A lower bound from overlapping impurity models for an 11-site piece of the triangular lattice in the Hubbard model

The sites, with one orbital each, lie on a triangular grid:

   1
 2   3   4   5   6
       7       8   9
    10  11

The 15 nearest-neighbour bonds are 1–2–3–4–5–6, 8–9, 10–11, 1–3, 3–7, 4–7, 5–8, 6–8, 6–9, 7–10 and 7–11. The Hamiltonian is H = −t Σ hᵢⱼ + U Σ nᵢ↑nᵢ↓, where hᵢⱼ = Σσ (c†ᵢσ cⱼσ + h.c.) hops along a bond. Here t = 1 and U = 1, so energies are in units of t.

We bound E₀, the lowest energy of this finite lattice model with 12 electrons, by writing H as small impurity models plus free electrons.

Bounds are rounded outwards (lower ones down, upper ones up). Gaps and their percentages come from the printed numbers.

The one-electron levels are −2.940, −2.533, −1.732, −0.818, 0.141, 1 (three times), 1.192, 1.732 and 1.958, so 12 free electrons leave an open shell, with two in the three orbitals at 1. The best determinant found, which breaks spin symmetry with |n↑ − n↓| up to 0.53, gives −10.660 and a Lanczos vector of spin 0 over 213,444 determinants gives E₀ ≤ −10.793. The difference, 0.133, serves as the correlation energy.

Let P be the spin-summed density matrix of free electrons at a temperature τ. For τ = 0.7, the best of seven tried for single sites, the chemical potential is 0.52 and the occupations, each rounded from its full value, are 1.99, 1.97, 1.92, 1.74, 1.27, 0.67 (×3), 0.56, 0.30 and 0.23. In P, site i is tied to just one other orbital, its bath fᵢ ∝ Σ Pᵢⱼcⱼ over j ≠ i. Since n↑n↓ = 0.5(n − 1)² + 0.5(n − 1), we take from H, for each site, the two-orbital piece 0.5(nᵢ − 1)² − vΣσ(c†ᵢσfᵢσ + h.c.) + a(nᵢ − 1) + b(Σσ f†ᵢσfᵢσ − 1), with fᵢ normalized. What remains has no interaction, and the lowest energies of all the parts add up to a lower bound, although the fᵢ overlap. A piece's lowest energy is taken over all electron numbers. Below, fᵢ is row i of 100P, rounded and without its smallest entries, for the first of the equivalent sites; v, a and b are tuned; and the slack is the piece's mean in the symmetry-averaged trial state less its bound.

sites | fᵢ ∝ | v | a | b | energy ≥ | slack
1, 2, 10, 11 | 45c₂ + 39c₃ − 10c₄ − 8c₇ − 2c₅ | 0.43 | −0.45 | −0.39 | −0.6531 | 0.048
3, 7 | 39c₁ + 39c₂ + 39c₄ + 36c₇ − 8c₁₀ − 8c₁₁ − 6c₅ + 3c₉ − 2c₆ − 2c₈ | 0.66 | −0.45 | −0.73 | −1.1135 | 0.026
4 | 44c₅ + 39c₃ + 39c₇ − 10c₁ − 10c₂ − 10c₁₀ − 10c₁₁ − 6c₆ − 6c₈ − 6c₉ | 0.6 | −0.26 | −0.18 | −0.9775 | 0.041
5 | 44c₄ + 36c₆ + 36c₈ − 17c₉ − 6c₃ − 6c₇ − 2c₁ − 2c₂ − 2c₁₀ − 2c₁₁ | 0.56 | −0.74 | −0.46 | −0.9208 | 0.019
6, 8 | 39c₉ + 36c₅ + 36c₈ − 6c₄ − 2c₃ − 2c₇ | 0.36 | −0.32 | −0.33 | −0.5162 | 0.036
9 | 39c₆ + 39c₈ − 17c₅ − 6c₄ + 3c₃ + 3c₇ | 0.37 | −0.56 | −0.28 | −0.5572 | 0.034

The 11 pieces add up to at least −8.3273. H's one-body matrix less theirs has eigenvalues e = −0.4929, 0.0382, 0.6709, 0.7752, 1.0161, 1.0209, 1.0276 (twice), 1.0328, 1.6198 and 1.7637, and the remainder is Σ e(n − 1) over those orbitals, plus (U/2)(12 − 11) = 0.5. With 12 electrons Σ e(n − 1) is at least −3.444, so E₀ ≥ 0.5 − 3.444 − 8.3273 = −11.2713. The 11 pieces' slacks add up to 0.410, which is 86% of the 0.4783 between this and the upper bound.

With P unrounded, τ sets how far the baths reach. A piece can also be a bond with its baths (orthogonalized to it and each other), any one-body terms and tuned shares of U. Each bound is found and verified in about 0.2 s for sites and 1.0 s for bonds, and gaps are shares of the correlation energy.

τ | neighbours' share of Σ Pᵢⱼ², i ≠ j | E₀ ≥ from 11 sites | gap | E₀ ≥ from 15 bonds | gap
0.1 | 81% | −11.339 | 411% | −10.911 | 89%
0.2 | 83% | −11.297 | 379% | −10.922 | 97%
0.3 | 86% | −11.276 | 363% | −10.927 | 101%
0.5 | 92% | −11.243 | 338% | −10.948 | 117%
0.7 | 95% | −11.232 | 330% | −10.957 | 123%
1 | 98% | −11.243 | 338% | −10.970 | 133%
2 | 99.7% | −11.264 | 354% | −10.991 | 149%

At τ = 0.1, the 19 connected triples with their baths (up to six orbitals, 40 s) give E₀ ≥ −10.833, a gap of 30%. Without baths, the bounds and gaps are −12.705 (1438%) for sites, −12.379 (1192%) for bonds, −11.349 (418%) for triples and −11.044 (189%) for connected sets of four. At best, −10.833 ≤ E₀ ≤ −10.793. At other U, the best of those temperatures give:

U | best determinant | E₀ ≤ | τ | E₀ ≥ from sites | gap | τ | E₀ ≥ from bonds | gap
0.5 | −12.2058 | −12.2394 | 0.2 | −12.4708 | 689% | 0.1 | −12.2768 | 111%
2 | −7.618 | −8.133 | 1 | −8.983 | 165% | 0.7 | −8.524 | 76%
4 | −2.789 | −3.763 | 1 | −5.467 | 175% | 1 | −4.660 | 92%
8 | 3.546 | 2.286 | 2 | −0.221 | 199% | 2 | 0.932 | 107%